The vorticity at which a superconducting disc nucleates in a non-uniform field

The linearized Ginzburg–Landau operator H = (−i∇ − A)² − 16r² acts on the continuum disc r < 1, with ∂ψ/∂r = −2ψ at r = 1. The field is B = 4 − 16r², so A_φ = 2r − 4r³. Which angular factor e^(imφ) has the lowest level E, and what is E?

Bounds are rounded outwards (lower ones down, upper ones up). Gaps come from the printed numbers.

The enclosed flux is Φ = 2r² − 4r⁴ quanta, and sector m has the potential (m − Φ)²/r² − 16r². Since −2 ≤ Φ ≤ 0.25, any m < −2 or m > 1 has a higher potential everywhere than the nearer of those two, and can't be lowest. Put x = r² and write the radial function as r^|m| f(x). For f > 0 obeying the boundary conditions, a sector's lowest level lies within the range of Hf/f (Barta). When its numerator and denominator are expanded in x^j(1 − x)^(n − j), with n the larger degree, Hf/f is a weighted mean of the ratios of their coefficients. Numerical solutions suggest separating the sectors at −2.5.

m = 0: Hf = −4x f″ − 4f′ − (12x + 16x² − 16x³)f, with f′(1) = −f(1).
  f = 1 + x − 2x³ + x⁴, f′ = 1 − 6x² + 4x³,
  Hf/f = (−4 − 12x + 44x² − 64x³ + 40x⁴ + 20x⁵ − 48x⁶ + 16x⁷)/(1 + x − 2x³ + x⁴).
The ratios are −4/1 ≈ −4.00, −40/8 ≈ −5.00, −112/27 ≈ −4.15, −164/48 ≈ −3.42, −156/48 ≈ −3.25, −68/27 ≈ −2.52, −24/8 ≈ −3.00, −8/1 ≈ −8.00, all below −2.5.

m = −2: Hf = −4x f″ − 12f′ + (8 − 28x − 16x² + 16x³)f, with f′(1) = −2f(1).
  f = 3 − 2x, f′ = −2,
  Hf/f = (48 − 100x + 8x² + 80x³ − 32x⁴)/(3 − 2x).
The ratios are 48/3 ≈ 16.00, 92/10 ≈ 9.20, −4/12 ≈ −0.33, −12/6 ≈ −2.00, 4/1 ≈ 4.00, all above −2.5.

m = −1: Hf = −4x f″ − 8f′ + (4 − 20x − 16x² + 16x³)f, with f′(1) = −(3/2)f(1).
  f = 6 + 4x − 7x² + x⁴, f′ = 4 − 14x + 4x³,
  Hf/f = (−8 + 64x − 204x² + 92x³ + 180x⁴ − 132x⁵ − 16x⁶ + 16x⁷)/(6 + 4x − 7x² + x⁴).
The ratios are −8/6 ≈ −1.33, 8/46 ≈ 0.17, 12/143 ≈ 0.08, −248/235 ≈ −1.06, −492/221 ≈ −2.23, −288/119 ≈ −2.42, −64/34 ≈ −1.88, −8/4 ≈ −2.00, all above −2.5.

m = 1: Hf = −4x f″ − 8f′ − (4 + 4x + 16x² − 16x³)f, with f′(1) = −(3/2)f(1).
  f = 6 − 5x + x², f′ = −5 + 2x,
  Hf/f = (16 − 28x − 80x² + 172x³ − 96x⁴ + 16x⁵)/(6 − 5x + x²).
The ratios are 16/6 ≈ 2.67, 52/25 ≈ 2.08, −32/41 ≈ −0.78, −76/33 ≈ −2.30, −24/13 ≈ −1.85, 0/2 ≈ 0.00, all above −2.5.

So the ground state has m = 0. Polynomials fitted to flatten Hf/f about the numerical energies, checked exactly, for it and for m = −1, which lies about 2.47 higher:
degree | E ≥ | E ≤ | m = −1 level ≥ | ≤ | E's gap/splitting | seconds
3 | −4.9 | −3.0 | −2.6 | −0.3 | 0.77 | 0.01
4 | −4.12 | −3.88 | −1.73 | −1.31 | 0.097 | 0.01
6 | −4.0033 | −3.9966 | −1.534 | −1.520 | 0.0027 | 0.02
8 | −4.00007 | −3.99993 | −1.52735 | −1.52706 | 5.7e-5 | 0.03
11 | −4.00000038 | −3.99999962 | −1.52720486 | −1.52720406 | 3.1e-7 | 0.05

The candidate sectors' lowest levels are about 3.020 (m = −2), −1.527 (m = −1), −4.000 (m = 0) and −0.214 (m = 1).

The lowest sector as B is scaled:
factor | m | lower | upper
0.3 | 0 | −4.5422 | −4.5421
0.55 | 0 | −4.4134 | −4.4133
0.85 | 0 | −4.1628 | −4.1627
1 | 0 | −4.0001 | −3.9999
1.1 | 0 | −3.8784 | −3.8783